Weighted clusters for the SU(3) Heisenberg model on the ruby lattice, J = (1, 1)

SU(3) spins, each with three colours, sit on the infinite ruby lattice (3.4.6.4). Its 2D cell has six sites (A1 to A6), and A4(0,1) is A4 shifted by (0,1) cells. Each cell's twelve bonds form two symmetry classes:
class 1, J₁ = 1: A1–A3, A1–A6, A2–A4, A2–A5, A3–A6, A4–A5 (making triangles)
class 2, J₂ = 1: A1–A2, A1–A4(0,1), A2–A3(−1,0), A3–A5(0,1), A4–A6(−1,0), A5–A6 (making hexagons)
H = Σ J Pᵢⱼ counts each bond once. Pᵢⱼ swaps two sites' colours. Bound the ground-state energy per site, e.

Bounds are rounded outwards (lower ones down, upper ones up), and a tiny safety margin can shift even round values. Gaps and percentages come from the printed numbers.

Let p₁, p₂ be the means of ⟨P⟩ over each class. Then e = p₁ + p₂. The contents of Young diagrams with at most three rows show 2p₁ + 2p₂ ≥ −2 on a four-arm star (A1, A2, A3, A6, A4(0,1)). Multiplying by 0.5 gives e ≥ −1.0000.

Any state bounds e from above. These repeat a unit along the given cell vectors, perhaps with commuting or disjoint gates on top, so that interval arithmetic can evaluate them on the infinite lattice.
optimized unit | repeated by | e ≤
six unentangled spins | (1,0) (0,1) | 10⁻⁶
two 9-site clusters | (1,1) (1,−2) | −0.7609
two 9-site clusters joined by six 3-site gates | (1,1) (1,−2) | −0.7803

For Anderson's cluster bound, spread one cell's total couplings, 6 for p₁ and 6 for p₂, over the matching terms in a cluster, to make an operator W. Averaged over its symmetry copies, ⟨W⟩ = 6e in the ground state, so e ≥ λ/6 for its lowest eigenvalue λ. The weights can be tuned, and other terms added with weights that cancel over equivalent places, since neither changes that average. These are five of 38 clusters tried with tuned weights, each the best trade-off of bound and simplicity in its size range, except III, picked as a weaker contrast:
I, A1 with its four neighbours: A1, A3, A6, A2, A4(0,1)
II, a class-2 bond with its six neighbours: A1, A2, A5, A6, A3, A4, A3(−1,0), A4(0,1)
III, a square with four of its six neighbours: A1, A2, A5, A6, A3(−1,0), A3(0,−1), A4(1,0), A4(0,1)
IV, a class-1 triangle with its six neighbours: A1, A3, A6, A2, A5, A2(1,0), A4(1,0), A4(0,1), A5(0,1)
V, A1 with its four neighbours and six further sites: A1, A3, A6, A2, A4(0,1), A5, A5(0,1), A4, A2(0,1), A2(1,0), A4(1,0)

The table has certified lower bounds on e, with the number of free weights in brackets. The gap is from a row's best bound to the best trial state's energy, relative to 1.4470, that state's depth below the infinite-temperature energy 2/3.
cluster | sites | bonds by class | equal weights | tuned weights | added pair terms | added three-site terms | gap | seconds
I | 5 | 3+2 | −1.2288 | −1.0001 (1) | none free | none free | 15% | 0.1
II | 8 | 6+4 | −1.0740 | −0.9641 (4) | −0.9467 (7) | −0.9321 (15) | 10% | 1
III | 8 | 2+6 | −1.3135 | −1.0001 (1) | none free | none free | 15% | 0.4
IV | 9 | 6+6 | −0.9788 | −0.9569 (1) | none free | −0.9557 (2) | 12% | 0.6
V | 11 | 10+6 | −1.0684 | −0.9321 (7) | −0.9313 (19) | not run | 10% | 10
On V, tuned weights close 47% of the gap from −1.0684 and added pair terms 0.28%.

Number the sites of V from 1 to 11. Each row's terms share its weight evenly.
for | terms | equal weight | mean in a ground state of that W | tuned weight
p₁ | 1–2, 1–3 | 1.2 | −0.347 | 3.04
p₁ | 2–3 | 0.6 | −0.204 | 1.55
p₁ | 4–6, 5–7 | 1.2 | −0.494 | 0.71
p₁ | 4–8, 5–9 | 1.2 | −0.864 | 0.13
p₁ | 6–8, 7–9 | 1.2 | −0.816 | 0.24
p₁ | 10–11 | 0.6 | −0.334 | 0.33
p₂ | 1–4, 1–5 | 2 | −0.442 | 2.01
p₂ | 2–7, 3–6 | 2 | −0.463 | 2.04
p₂ | 2–10, 3–11 | 2 | −0.627 | 1.95
Equal weights let p₁ be −0.864 on 4–8 but −0.204 on the equivalent 2–3. Tuning gives these two terms the weights 0.065 and 1.6, and both means become −0.490 in a mixture of the tuned W's lowest states. For the Young diagrams [4,4,3], [5,3,3], [5,4,2], [6,3,2], [6,4,1], W's lowest levels are −5.5925, −5.5351, −5.2716, −5.0595, −4.9151, and no other sector goes below the least of them. With these rounded weights, interval Cholesky factorization proves W ≥ −5.5925, so e ≥ −0.9321.

That optimum still tells apart operators that the lattice makes equivalent. Added terms equalize the set below, the best of up to four tried, using one of the twelve further free weights.
added terms | mean beforehand | weight
P on 4–9, 5–8 | 0.608 | −0.06
P on 8–11, 9–10 | 0.668 | 0.06
The nine earlier weights are now 3.1, 1.51, 0.77, 0.12, 0.24, 0.26, 2.09, 2.07, 1.84. With this rounding, W ≥ −5.5905, so e ≥ −0.9318, a gain of 0.0003. The table's −0.9313 comes from a separate certificate, with all 19 free weights tuned to seven decimals.

The best lower bound is the table's entry for V with added pair terms, whose certificate isn't printed. So −0.9313 ≤ e ≤ −0.7803, which is 0.7803 to 0.9313 below the unentangled state's 0.
uncertified mean | optimum of cluster V | best trial state | difference × coefficient in e
p₁ | −0.4940 | −0.8793 | −0.3853
p₂ | −0.4373 | 0.0989 | 0.5362
The last column adds up to 0.1509, which differs from cluster V's gap of 0.1510 owing to rounding.

Retuning cluster IV, without added terms, at other values of J₂ gives these bounds, beside its uncertified means:
J₂ | e ≥ | p₁ | p₂
0.25 | −0.9299 | −0.99 | 0.22
0.5 | −0.8884 | −0.94 | 0.11
0.75 | −0.8815 | −0.80 | −0.11
1.25 | −1.1244 | −0.15 | −0.78
1.5 | −1.3325 | −0.03 | −0.87
2 | −1.7874 | 0.08 | −0.94
Used as a trial state at another J₂, the original ground state has energy e + (p₂)(J₂ − 1), which can't be below that row's bound. Since e ≤ −0.7803, J₂ = 0.25 gives p₂ ≤ (−0.9299 + 0.7803)/(−0.75) ≤ 0.200.